Valence bonds for a Heisenberg magnet on a graph of five sites and seven bonds

Site i has spin sᵢ and spin vector Sᵢ (ħ = 1). Enclose the lowest level E₀ of total spin 1/2, for
  (a) H = −S₁·S₂ + 2S₁·S₃ + 2S₁·S₄ − S₂·S₅ + 3S₃·S₄ + 2S₃·S₅ + 2S₄·S₅, with all spins 1/2
  (b) H = 3S₁·S₂ + 4S₁·S₃ + 4S₁·S₄ + 3S₂·S₅ + 2S₃·S₄ + 4S₃·S₅ + 4S₄·S₅, with all spins 1/2
  (c) H = S₁·S₂ + S₁·S₃ + S₁·S₄ + S₂·S₅ + 2S₃·S₄ + S₃·S₅ + S₄·S₅, with all spins 1/2

(a) Let (i j) be the singlet ↑ᵢ↓ⱼ − ↓ᵢ↑ⱼ, and let the unpaired spin point up. A basis is a = (1 2)(3 4), b = (2 3)(4 5), c = (1 2)(4 5), d = (1 4)(2 3), e = (2 5)(3 4). The operator Tᵢⱼ = ½ − 2Sᵢ·Sⱼ is 1 minus the swap, and crossed bonds reduce by (1 3)(2 4) = (1 2)(3 4) + (1 4)(2 3) and (1 3)↑₂ = (1 2)↑₃ + (2 3)↑₁. It turns a, b, c, d, e into
  T₁₂: 2a, −c, 2c, −a, −a
  T₁₃: a + d, b + c, b + c, a + d, −a − b − c − d
  T₁₄: −d, −d, a + b + c + d + e, 2d, a + b + c + d + e
  T₂₅: −e, −e, a + b + c + d + e, a + b + c + d + e, 2e
  T₃₄: 2a, −e, −a, −a, 2e
  T₃₅: a + c, b + e, a + c, −a − b − c − e, b + e
  T₄₅: −c, 2b, 2c, −b, −b
Here H = 9/4 + K/2 with K = T₁₂ − 2T₁₃ − 2T₁₄ + T₂₅ − 3T₃₄ − 2T₃₅ − 2T₄₅, and
  Ka = −8a − e
  Kb = −8b − 3c + 2d
  Kc = −3b − 7c − d − e
  Kd = 3a + 5b + 3c − 5d + 3e
  Ke = −a − 8e

The characteristic polynomial is x⁵ + 36x⁴ + 498x³ + 3292x² + 10317x + 12096 = (x + 3)(x + 7)(x + 9)(x² + 17x + 64). The lowest root is −17/2 − √33/2 ≈ −11.3723. Hence E₀ = −2 − √33/4 ≈ −3.4361. The best single pairing, (1 3)(4 5), has −3, so resonance supplies about 13% of E₀.

(b) Here H = 6 + K/2 with K = −3T₁₂ − 4T₁₃ − 4T₁₄ − 3T₂₅ − 2T₃₄ − 4T₃₅ − 4T₄₅, and
  Ka = −18a + 3e
  Kb = −16b − c + 4d + e
  Kc = −9a − 11b − 29c − 7d − 7e
  Kd = 2a + 5b + c − 15d + e
  Ke = 3a − 18e

The characteristic polynomial is x⁵ + 96x⁴ + 3590x³ + 65376x² + 579321x + 1995840 = (x + 11)(x + 15)(x + 21)(x² + 49x + 576). The lowest root is −49/2 − √97/2 ≈ −29.4244. Hence E₀ = −25/4 − √97/4 ≈ −8.7122. The best single pairing, (1 4)(3 5), has −6, so resonance supplies about 31% of E₀.

(c) Here H = 2 + K/2 with K = −T₁₂ − T₁₃ − T₁₄ − T₂₅ − 2T₃₄ − T₃₅ − T₄₅, and
  Ka = −8a + e
  Kb = −4b + d + 2e
  Kc = −a − 3b − 8c − 2d − 2e
  Kd = 2a + b − 4d
  Ke = a − 8e

The characteristic polynomial is x⁵ + 32x⁴ + 398x³ + 2392x² + 6897x + 7560 = (x + 3)(x + 5)(x + 7)(x + 8)(x + 9). The lowest root is −9. Hence E₀ = −5/2 = −2.5. The best single pairing, (1 2)(3 4), has −9/4, so resonance supplies about 10% of E₀. An eigenvector is −a + e.